Temple's bound for H₆⁵⁺ as a piece of the simple cubic lattice

Nuclei 1–6, each of charge 1, are fixed at (0,1,0), (0,1,1), (1,0,1), (1,1,1), (1,2,1) and (2,1,1), in units of 4. An electron in ℝ³, at distances r₁, …, r₆ from them, has H = −½Δ − 1/r₁ − … − 1/r₆ in atomic units. We enclose its ground energy E from a trial function's mean ⟨H⟩ and variance σ².

Bounds are rounded outwards (lower ones down, upper ones up), and gaps come from the printed numbers. Each basis's ⟨H⟩ and Eckart's numerator are rounded up, and ρ and Eckart's denominator down.

The point group Cs makes the sites within {3,5} equivalent. The distances, which the sums use unrounded, are
site | to 1 | to 2 | to 3 | to 4 | to 5 | to 6 | others' charge/distance, summed | ⟨H⟩ in its 1s orbital
1 | 0 | 4 | 6.93 | 5.66 | 6.93 | 8.94 | 0.827 | −1.33
2 | 4 | 0 | 5.66 | 4 | 5.66 | 8 | 0.979 | −1.48
3 | 6.93 | 5.66 | 0 | 4 | 8 | 5.66 | 0.873 | −1.37
4 | 5.66 | 4 | 4 | 0 | 4 | 4 | 1.18 | −1.68
6 | 8.94 | 8 | 5.66 | 4 | 5.66 | 0 | 0.840 | −1.34

The ground state has no node, so the group leaves it unchanged, and all trial functions below are invariant too. If ρ is at most the next level of that symmetry, then ⟨(H−E)(H−ρ)⟩ ≥ 0, so E ≥ ⟨H⟩ − σ²/(ρ − ⟨H⟩) once ⟨H⟩ < ρ. Birman–Schwinger with N Sturmian shells on each of the 6 sites and a bounded tail certifies these floors under the first three such levels:
N | lowest | second | third | time
2 | −3.56 | −3.56 | −3.56 | 20 ms
4 | −2.05 | −2.02 | −2.01 | 30 ms
6 | −1.76 | −1.63 | −1.56 | 90 ms
8 | −1.72 | −1.54 | −1.43 | 0.4 s
10 | −1.702 | −1.516 | −1.391 | 2.0 s
So take ρ = −1.52.

As a first trial function u, add up
2e^(−0.8r₂²);
e^(−0.8rᵢ²) for i = 3,5;
3e^(−0.1r₄²) + 10e^(−0.8r₄²);
e^(−0.8r₆²).
With T = −½Δ and V = T − H, normalized u has ⟨T⟩ = 0.418, ⟨V⟩ = 2.065, ‖Tu‖² = 0.600, 2⟨Tu,Vu⟩ = 2.535 and ⟨V²⟩ = 4.970. So ⟨H⟩ is in [−1.647, −1.646] and σ² = ‖Hu‖² − ⟨H⟩² ≈ 0.600 − 2.535 + 4.970 − 2.713, from unrounded integrals, is at most 0.323, which gives E ≥ −1.647 − 0.323/0.126 ≥ −4.22.

Now give each site Gaussians with exponents 0.02×2.5ʲ, j = 0–31 for s, 1–10 for p, 1–6 for d and 2–4 for f, and keep their combinations of that symmetry; the interval integrals take 11 s. Temple uses the Ritz vector, and Lehmann's bound is Temple's maximized over the basis, which grows in j or in angular momentum, whichever gives the smaller σ². The split is the percentage of σ² within 0.12 of a site, from 0.12 to 1.2, and beyond 1.2 (uncertified).
basis | size | ⟨H⟩ | σ² ≤ | split | Temple | Lehmann | its gap/(−E)
s, j≤3 | 20 | −1.631 | 0.248 | 35/54/11 | −3.87 | −3.56 | 114%
s, j≤6 | 35 | −1.682 | 0.196 | 84/14/2 | −2.90 | −2.61 | 55%
s, j≤10 | 55 | −1.684 | 0.0436 | 89/3/8 | −1.95 | −1.93 | 15%
s, j≤15 | 80 | −1.6846 | 0.00862 | 48/10/42 | −1.737 | −1.734 | 2.9%
s, j≤20 | 105 | −1.6846 | 0.00496 | 9/18/73 | −1.715 | −1.711 | 1.6%
sp, j≤20 | 215 | −1.68862 | 0.00204 | 25/13/62 | −1.7008 | −1.6986 | 0.59%
spd, j≤20 | 317 | −1.68942 | 0.000490 | 85/3/12 | −1.6924 | −1.6922 | 0.16%
spd, j≤25 | 342 | −1.689421 | 0.000120 | 40/12/48 | −1.69013 | −1.69000 | 0.034%
spdf, j≤25 | 411 | −1.689436 | 6.83×10⁻⁵ | 66/10/24 | −1.68984 | −1.68978 | 0.020%
spdf, j≤31 | 441 | −1.689436 | 3.07×10⁻⁵ | 24/22/54 | −1.68962 | −1.68955 | 0.0067%
In the last row Temple's bound is 3.07×10⁻⁵/0.169 ≈ 0.00018 under ⟨H⟩, and beats the Sturmian floor −1.702.

Raising the top exponent from 191 to 18626 divides σ² by 5.1 and lifts Temple's bound by 0.21, while the unrounded ⟨H⟩ moves by 8×10⁻⁶. A missing cusp costs variance in proportion to (charge × ψ)² at the site. The best ψ has |ψ| = 0.020 at {1}, |ψ| = 0.11 at {2}, |ψ| = 0.059 at {3,5}, |ψ| = 0.53 at {4} and |ψ| = 0.047 at {6}, which, counting every site, predicts shares of <1%, 4%, 2%, 93% and 1%; within 0.12 of the sites, the row s, j≤10 has <1%, 3%, 2%, 94% and 1%.

Leaving out some of the 441 functions moves the two unrounded bounds as follows:
left out | ⟨H⟩ rises by | Lehmann falls by
j>10 | 7.7×10⁻⁶ | 0.20
exponents up to 0.05 | 8.5×10⁻⁷ | 1.2×10⁻⁵
p | 0.00087 | 0.0069
d | 0.00071 | 0.0060
f | 1.5×10⁻⁵ | 0.00023
those on {1} | 0.00012 | 0.00031
those on {2} | 0.0025 | 0.0023
those on {3,5} | 0.0022 | 0.0069
those on {4} | 0.088 | 0.47
those on {6} | 0.00062 | 0.0021

The second level's floor from N = 4, −2.02, is under E itself and can't serve as ρ. With ρ = −1.63 from N = 6, Temple's last gap would be 0.00052 in place of 0.00018. Lehmann's method with two levels under ρ = −1.4 gives E ≥ −1.68951. Its floor for the second level of this symmetry, with the second Ritz value, puts that level in [−1.49394, −1.49378], which is [0.19549, 0.19573] above E. By Eckart's inequality, at most (⟨H⟩ − E)/(ρ − E) ≤ 7.4×10⁻⁵/0.169 ≤ 0.00044 of the last Ritz vector's squared norm lies outside the true state. Altogether −1.68951 ≤ E ≤ −1.689436.